Certifying the spin gap of a pentagonal pyramid in the attractive Hubbard model

The six sites have one orbital each, and the 10 bonds are 1–2–3–4–5–6, 1–5, 1–6, 2–6, 3–6 and 4–6. The Hamiltonian is H = −t Σ hᵢⱼ + U Σ nᵢ↑nᵢ↓, where hᵢⱼ = Σσ (c†ᵢσ cⱼσ + h.c.) hops along a bond. Here t = 1 and U = −2, so energies are in units of t.

For five electrons in this finite lattice model, E(S) is the lowest energy with total spin S. Which spin lies lowest, and by how much?

Bounds are rounded outwards (lower ones down, upper ones up). Gaps and percentages come from the rounded numbers.

The one-electron levels are −3.449, −0.618 (twice), 1.449 and 1.618 (twice), so five free electrons leave an open shell, with three in the two orbitals at −0.618.

S | multiplets | free electrons | E(S) ≤ (numerical eigenvector)
1/2 | 210 | −8.75 | −11.070
3/2 | 84 | −6.69 | −8.235
5/2 | 6 | −1.62 | −1.618

The trial states suggest Δ = E(3/2) − E(1/2) ≈ 2.835, but a positive lower bound on Δ needs a lower bound on E(3/2) above −11.070. We minimize ⟨H⟩ over moments for which ⟨A†B⟩ is a positive semidefinite matrix, and verify the dual solution in interval arithmetic. The sector enters as ⟨A†Z⟩ = 0 for Z = Σnᵢ − 5 and the total Sᶻ − S and S⁺, which annihilate a multiplet's top state. Operators that lead to an impossible sector are set to annihilate the state. Moments are averaged over the 10 permutations of the sites that preserve H. Rung 0 draws A and B from 1, cᵢσ, nᵢ, nᵢ↑nᵢ↓, cᵢ↑cᵢ↓ and the spins Sᵢ, and each later rung adds a family, all together with adjoints, spin-rotated images and i ↔ j.

rung | added | moments | seconds | E(1/2) ≥ | E(3/2) ≥ | Δ ≥ | Δ ≤
0 | – | 39 and 39 | 0.09 | −12.754 | −8.686 | 2.384 | 4.519
1 | nᵢ↓cᵢ↑ on the 6 sites | 53 and 53 | 0.1 | −11.476 | −8.304 | 2.766 | 3.241
2 | c†ⱼ↓cᵢ↑cᵢ↓ on the 10 bonds | 122 and 122 | 0.3 | −11.387 | −8.270 | 2.800 | 3.152
3 | nᵢcⱼ↑ on the 10 bonds | 207 and 207 | 0.7 | −11.222 | −8.239 | 2.831 | 2.987
4 | c†ᵢσ cⱼσ′ and cᵢσ cⱼσ′ on the 10 bonds | 270 and 270 | 1.0 | −11.198 | −8.237 | 2.833 | 2.963
5 | c†ₖ↓cᵢ↑cᵢ↓ on the 5 pairs i, k two bonds apart | 311 and 311 | 1.2 | −11.151 | −8.237 | 2.833 | 2.916
6 | nᵢcₖ↑ on the 5 pairs i, k two bonds apart | 327 and 327 | 1.7 | −11.129 | −8.236 | 2.834 | 2.894
7 | Sᶻᵢcⱼ↑ + S⁻ᵢcⱼ↓ on the 10 bonds | 468 and 468 | 3.0 | −11.112 | −8.236 | 2.834 | 2.877

Rung 0 is the first to prove Δ > 0, and the last bracket is 1.5% as wide as the expected gap. For the other spins, a certified diagonalization gives E(5/2) ≥ −1.619. So the ground state is a doublet, and these bounds put every other spin at least 2.834 higher. Here the sectors are small enough for verified Cholesky factorizations of H − E. With the numerical eigenvectors they give −11.0710 ≤ E(1/2) ≤ −11.0709 and −8.2355 ≤ E(3/2) ≤ −8.2354, so 2.8354 ≤ Δ ≤ 2.8356. The differences of each rung's two lower bounds, 3.172, 3.117, 2.983, 2.961, 2.914, 2.893 and 2.876 from rung 1 on, are only estimates. At rung 7, a rotation-invariant mixture with only ⟨S²⟩ ≥ 15/4 has 222 moments and gives E(3/2) ≥ −9.512, a loss of 1.276. Keeping Sᶻ = 3/2 but dropping the condition on S⁺ gives −8.236, with no loss at these digits.

Some uncertified moments at rung 7, beside the symmetry-averaged trial states', are:

moment | S = 1/2, optimum | S = 1/2, trial | S = 3/2, optimum | S = 3/2, trial
⟨Sᶻ₁⟩ | 0.096 | 0.097 | 0.235 | 0.235
⟨Sᶻ₆⟩ | 0.018 | 0.016 | 0.323 | 0.323
⟨h₁₂⟩ | 0.907 | 0.915 | 0.894 | 0.894
⟨h₁₆⟩ | 0.778 | 0.779 | 0.424 | 0.424
electrons per orbital at −3.449 | 1.973 | 1.974 | 1.982 | 1.982
electrons per orbital at −0.618 | 1.456 | 1.466 | 0.998 | 0.998
electrons per orbital at 1.449 | 0.020 | 0.016 | 1.002 | 1.002
electrons per orbital at 1.618 | 0.048 | 0.039 | 0.009 | 0.009

For other values of U the first rungs give these lower bounds on Δ.

U | E(1/2) ≤ | E(3/2) ≤ | difference | rung 1 | rung 2 | rung 3 | rung 4 | rung 5 | rung 6 | rung 7
−8 | −20.610 | −13.628 | 6.982 | 6.645 | 6.754 | 6.948 | 6.963 | 6.971 | 6.975 | 6.980
1 | −7.824 | −6.002 | 1.822 | 1.783 | 1.803 | 1.818 | 1.821 | 1.821 | 1.821 | 1.821
2 | −7.058 | −5.471 | 1.587 | 1.457 | 1.500 | 1.543 | 1.575 | 1.579 | 1.581 | 1.584
4 | −5.955 | −4.750 | 1.205 | 0.782 | 0.950 | 1.082 | 1.162 | 1.173 | 1.182 | 1.196
8 | −4.795 | −3.943 | 0.852 | 0.127 | 0.391 | 0.636 | 0.756 | 0.787 | 0.801 | 0.829
16 | −3.916 | −3.312 | 0.604 | −0.223 | 0.024 | 0.346 | 0.465 | 0.535 | 0.546 | 0.574